Completing the square for LiH₈¹⁰⁺ as a centred cube

Nucleus 1 (charge 3) is at the origin; nuclei 2–9 (charge 1) are 1.5 from the origin along (±1,±1,±1). They are held fixed. An electron in ℝ³, at distances r₁, …, r₉ from them, has H = −½Δ − 3/r₁ − 1/r₂ − … − 1/r₉ in atomic units. We bound its ground energy E from below by an inequality that holds point by point.

Bounds are rounded outwards (lower ones down, upper ones up), and the proved floor on W also leaves a small margin. Gaps, and the percentages of them closed, come from the printed numbers.

For any real vector field F, ‖∇ψ + Fψ‖² ≥ 0 shows that E is at least the infimum of W = V + ½div F − ½|F|², V being H's potential. With unit vectors uᵢ pointing away from the nuclei, div uᵢ = 2/rᵢ. So F = 3u₁ + u₂ + u₃ + u₄ + u₅ + u₆ + u₇ + u₈ + u₉ cancels V exactly, but reaches |F| = 11 far away and proves only E ≥ −60.5.

The point group Oh makes the sites within {2–9} equivalent. The distances are
site | to 1 | to 2–9
1 | – | 1.5 (×8)
2 | 1.5 | 1.73 (×3), 2.45 (×3), 3

Keep those cusps but let F = Σ fᵢuᵢ weaken with tᵢ = rᵢ/(rᵢ + 1.5). Then V + ½div F = Σ [(fᵢ − Zᵢ)/rᵢ + ½uᵢ·∇fᵢ], Zᵢ being the charges. Tuning the coefficients, and then searching among round ones nearby, gives
f₁ = 3 − t₁ + 2t₁² + 1.5t₁(t₂+t₃+t₄+t₅+t₆+t₇+t₈+t₉),
f₂ = 1 − 2.5t₂ − 5t₂² + 0.5t₂t₁ + 3t₂(t₃+t₄+t₆) − 2t₂(t₅+t₇+t₈) + t₂t₉,
and the others by symmetry. Far away every t is 1, so Σ fᵢ = 16 + 8×(−2) = 0 and W = 0. At some nearer points, in floating point, with W from the two rounded columns before it:
point | all tᵢ | all fᵢ | V + ½div F | ½F² | W
midway 1–2 | 0.33 0.33 0.49 0.49 0.56 0.49 0.56 0.56 0.60 | 4.93 0.22 −0.48 −0.48 −0.56 −0.48 −0.56 −0.56 −0.75 | −5.951 | 3.374 | −9.325
midway 2–3 | 0.45 0.37 0.37 0.56 0.56 0.56 0.56 0.63 0.63 | 5.82 0.08 0.08 −0.67 −0.67 −0.67 −0.67 −0.76 −0.76 | −5.731 | 3.603 | −9.334
midway 2–5 | 0.37 0.45 0.45 0.45 0.45 0.59 0.59 0.59 0.59 | 5.18 −0.24 −0.24 −0.24 −0.24 −0.70 −0.70 −0.70 −0.70 | −5.788 | 4.170 | −9.958
1.5 beyond 2, seen from the centroid | 0.67 0.50 0.66 0.66 0.72 0.66 0.72 0.72 0.75 | 8.59 −0.15 −1.02 −1.02 −0.97 −1.02 −0.97 −0.97 −1.19 | −3.366 | 1.783 | −5.149
At a nucleus W stays finite, but can depend on the direction of approach: −9.83 at 1 and −8.03 ± 1.82 at 2. The lowest value that a search finds is −10.058, at the distances 0.47, 1.8, 1.8, 1.8, 1.8, 1.3, 1.3, 1.3, 1.3 from the nuclei. Points prove nothing between them, so interval arithmetic covers space, up to symmetry, with about 20000 boxes, and proves W ≥ −10.07 in all of them and beyond. Hence E ≥ −10.07.

W is concave in the coefficients, so tuning them is a convex problem. The proved floors below come from unrounded coefficients, tuned with a penalty on their size and a margin far away to spare boxes; the last column is the optimum without those, on sample points and uncertified. If ten million boxes give no proof, the penalty is raised, and the table counts only the last try. Gaps are measured from the top of −9.845 ≤ E ≤ −9.813, which 20 Sturmian shells give in 2.1 s.
terms in fᵢ | coefficients | E ≥ | gap/(−E) | boxes | time | optimum
tᵢ | 2 | −11.3 | 15% | 2000 | 0.2 s | −11.1
up to tᵢ² | 4 | −10.53 | 7.3% | 5000 | 0.3 s | −10.50
up to tᵢ⁴ | 8 | −9.95 | 1.4% | 2000000 | 3.9 s | −9.92
up to tᵢ², tᵢtⱼ | 9 | −10.02 | 2.1% | 40000 | 1.1 s | −9.85
up to tᵢ³, tᵢtⱼ | 11 | −9.98 | 1.7% | 200000 | 2.2 s | −9.85
up to tᵢ⁴, tᵢtⱼ, tᵢ²tⱼ, tᵢtⱼ² | 23 | −9.851 | 0.39% | 2000000 | 18 s | −9.833

From the optimum −10.50, two more powers of tᵢ close 84% of the gap, and the products tᵢtⱼ instead close 95%. Leaving out one product and its symmetric partners lowers the optimum −9.85 to −9.92 for t₁t₂ (1.5 apart) and −9.86 for t₂t₃ (1.73 apart), but widens the fourth row's optimal gap by under a fifth for t₂t₅ (2.45 apart) or t₂t₉ (3 apart).